Spectral gap of a quantum graph with 14 vertices and 17 wires

The wires are DG, DL, FM, GN, HI of length 1; AB, AC, AG, BK, CD, EI, HJ, IJ of length 2; BF, CE, EF, EH of length 4. The Hamiltonian is −d²/dx², with ψ continuous and outgoing slopes that add up to zero at each vertex, so λ₁ = 0. Bound the gap λ₂. How far does it rise when two vertices are merged?

Bounds are rounded outwards (lower ones down, upper ones up). Percentages and ratios come from the printed bounds.

Cutting BK, DL, FM or GN disconnects the graph, so rearrangement compares it only with an interval of the same length 37 (Nicaise): λ₂ ≥ π²/1369 ≥ 0.00720.

From above, take ψ linear on each wire, with A = −7, B = −7, C = −5, D = −8, E = 6, F = −1, G = −8, H = 10, I = 10, J = 11, K = −8, L = −8, M = −1, N = −8.

wire | ℓ | ∫ψ′² | ∫ψ | ∫ψ²
AB | 2 | 0 | −14 | 98
AC | 2 | 2 | −12 | 218/3
AG | 2 | 1/2 | −15 | 338/3
BF | 4 | 9 | −16 | 76
BK | 2 | 1/2 | −15 | 338/3
CD | 2 | 9/2 | −13 | 86
CE | 4 | 121/4 | 2 | 124/3
DG | 1 | 0 | −8 | 64
DL | 1 | 0 | −8 | 64
EF | 4 | 49/4 | 10 | 124/3
EH | 4 | 4 | 32 | 784/3
EI | 2 | 8 | 16 | 392/3
FM | 1 | 0 | −1 | 1
GN | 1 | 0 | −8 | 64
HI | 1 | 0 | 10 | 100
HJ | 2 | 1/2 | 21 | 662/3
IJ | 2 | 1/2 | 21 | 662/3
all | 37 | 72 | 2 | 1767

With its mean removed, λ₂ ≤ 72/(1767 − 2²/37) = 2664/65375 ≤ 0.04075.

On all such functions, ∫ψ′² − 0.039∫ψ² has the diagonal (1.422, 1.146, 1.146, 2.448, 1.068, 1.383, 2.448, 1.659, 1.935, 0.948, 0.474, 0.987, 0.987, 0.987) and the off-diagonals −1.0065 for ℓ = 1, −0.513 for ℓ = 2 and −0.276 for ℓ = 4. Of its pivots 1.42, 0.961, 0.925, 2.16, 0.975, 1.21, 1.55, 1.57, 0.777, −0.246, 0.170, 0.363, 0.291, 0.028, one is negative, so these functions' gap exceeds 0.039. The rest of a general ψ vanishes at the vertices, adds its energy without a cross term, and costs at least π²/16. By Cauchy–Schwarz, 1/λ₂ ≤ 1/0.039 + 16/π², so λ₂ ≥ 0.03668. Dividing the wires into equal elements, the same two arguments give:

length | nodes | lower | upper | width/upper | time
1 | 34 | 0.03933 | 0.03950 | 0.43% | 3 ms
1/2 | 71 | 0.039360 | 0.039400 | 0.10% | 5 ms
1/4 | 145 | 0.0393658 | 0.0393757 | 0.025% | 10 ms
1/8 | 293 | 0.0393671 | 0.0393697 | 0.0066% | 70 ms

On a wire of length ℓ, a solution of energy k² is fixed by its end values, which allows an exact count. The number of levels below k² is Σ⌊kℓ/π⌋ plus the number of negative Gaussian pivots of the vertex matrix with diagonal Σ cot kℓ and off-diagonals −1/sin kℓ.

Here every kℓ is below π, so only the pivots count.

k | pivots, A to N | count
0.19841 | 7.16, 4.82, 4.64, 10.9, 4.86, 6.05, 7.79, 7.90, 3.84, −1.40, 0.836, 1.80, 1.37, 0.00014 | 1
0.19842 | 7.16, 4.82, 4.64, 10.9, 4.86, 6.05, 7.79, 7.90, 3.84, −1.40, 0.835, 1.80, 1.37, −0.00039 | 2

The count alone gives 0.0393665 ≤ λ₂ ≤ 0.0393705, and its lower bound is 5.5 times the first one. The elements' best lower and upper bounds are sharper, so in all 0.0393671 ≤ λ₂ ≤ 0.0393697.

Merging is one constraint, so the new gap lies between λ₂ and λ₃. The same count gives λ₃ ≤ 0.08704, and is repeated for seven of the 91 pairs, starting where the trial ψ differs most.

merged | trial ψ at its vertices | new λ₂ ≥ | new λ₂ ≤ | change of midpoint
D with J | −8, 11 | 0.079864 | 0.079865 | +103%
H with N | 10, −8 | 0.079238 | 0.079239 | +101%
E with K | 6, −8 | 0.058303 | 0.058304 | +48%
D with M | −8, −1 | 0.042354 | 0.042356 | +7.6%
B with F | −7, −1 | 0.045340 | 0.045342 | +15%
B with C | −7, −5 | 0.039703 | 0.039704 | +0.85%
A with B | −7, −7 | 0.039417 | 0.039419 | +0.13%

Among these, the largest rise is 103%, for D with J.